Elementary eigenfunctions of B⁴⁺ beside an antiproton at E = −2/9

An electron in ℝ³ has H = −½Δ − 5/r_A + 1/r_B in atomic units, with A and B fixed R apart. In ξ = (r_A+r_B)/R and η = (r_B−r_A)/R, some eigenfunctions are an exponential times a polynomial. At which distances does that happen for axial angular momentum 3 and energy −2/9? Which levels are these, and what bounds follow at other R?

Bounds are rounded outwards (lower ones down, upper ones up). Slacks come from the printed bounds.

Put p = (1/3)R and ψ = (x+iy)³f(ξ)g(η), with AB along z. Then 2r_Ar_B(H + 2/9) acts on fg as X + Y, where
X = −(ξ²−1)∂² − 8ξ∂ + p²(ξ²−1) − 12pξ and Y = −(1−η²)∂² + 8η∂ + p²(1−η²) − 18pη,
the last coefficients being R times the charges' sum 4 and difference 6. A solution needs Xf = αf and Yg = −αg. With s = ξ − 1, X acts as follows on the powers of s that multiply e^(−ps):
1 → −4p − 4ps,
s → −8 − 8s − 2ps²,
s² → −20s + (4p − 18)s².
So it keeps polynomials of degree 2. In w = −η − 1, −Y has the same form, and keeps those of degree 5:
1 → −10p − 10pw,
w → −8 + (−6p − 8)w − 8pw²,
w² → −20w + (−2p − 18)w² − 6pw³,
w³ → −36w² + (2p − 30)w³ − 4pw⁴,
w⁴ → −56w³ + (6p − 44)w⁴ − 2pw⁵,
w⁵ → −80w⁴ + (10p − 60)w⁵.

The leading minors of α minus the first tridiagonal matrix are
α + 4p,
α² + 4pα + 8α,
α³ + 26α² − 16p²α + 144α − 160p².
The leading minors of α minus the second tridiagonal matrix begin
α + 10p,
α² + 16pα + 8α + 60p²,
α³ + 18pα² + 26α² + 92p²α + 144pα + 144α + 120p³ − 520p²,
α⁴ + 16pα³ + 56α³ + 56p²α² + 416pα² + 924α² − 64p³α − 1504p²α + 2304pα + 4320α − 240p⁴ − 8320p³ − 15600p².
Eliminating α, the two determinants share a root, for p ≠ 0, exactly when 49p¹² − 15660p¹⁰ + 1611306p⁸ − 51872076p⁶ − 145662219p⁴ + 44060760p² + 58378320 = 0. That has 4 positive roots. The zeros of f on ξ > 1 and of g on |η| < 1 then say which level it is, by Sturm's theorem, and it is named after its united-atom limit.

p ≈ 0.8378, R₀ in [2.5133, 2.5134], α ≈ −18.49: f ≈ (ξ+0.47)(ξ−0.17)e^(−pξ) has no node and g ≈ (η+12.43)(η+7.99)(η+4.77)(η+0.09)(η−0.52)e^(pη) has 2 nodes, so this is 6hφ.
p ≈ 8.881, R₀ in [26.644, 26.645], α ≈ 28.58: f ≈ (ξ−1.17)(ξ−1.45)e^(−pξ) has 2 nodes and g ≈ (η+1.90)(η+1.52)(η+1.28)(η+1.12)(η−0.83)e^(pη) has one node, so this is 7gφ.
p ≈ 10.25, R₀ in [30.754, 30.755], α ≈ −9.91: f ≈ (ξ+0.83)(ξ−1.23)e^(−pξ) has one node and g ≈ (η+1.61)(η+1.31)(η+1.13)(η−0.72)(η−0.89)e^(pη) has 2 nodes, so this is 7hφ.
p ≈ 11.76, R₀ in [35.266, 35.267], α ≈ −55.90: f ≈ (ξ+0.89)(ξ+0.72)e^(−pξ) has no node and g ≈ (η+1.38)(η+1.15)(η−0.62)(η−0.81)(η−0.92)e^(pη) has 3 nodes, so this is 7iφ.

By the virial theorem the product RE falls along a level as R grows. So (−2/9)R₀/R is a lower bound at every R < R₀, and an upper bound at every R > R₀. Here it is beside enclosures from long Laguerre and Legendre series with proved tails, the slack being its distance from their nearer end:
level | R | bound | enclosure | slack/(−E)
6hφ | 2.4 | E ≥ −0.2328 | [−0.2222, −0.2221] | 4.8%
6hφ | 2.7 | E ≤ −0.2068 | [−0.2223, −0.2222] | 6.9%
7gφ | 25 | E ≥ −0.2369 | [−0.2205, −0.2204] | 7.4%
7gφ | 28 | E ≤ −0.2114 | [−0.2236, −0.2235] | 5.4%
7hφ | 30 | E ≥ −0.2279 | [−0.2215, −0.2214] | 2.9%
7hφ | 32 | E ≤ −0.2135 | [−0.2235, −0.2234] | 4.4%
7iφ | 33 | E ≥ −0.2375 | [−0.2198, −0.2197] | 8.1%
7iφ | 37 | E ≤ −0.2118 | [−0.2240, −0.2239] | 5.4%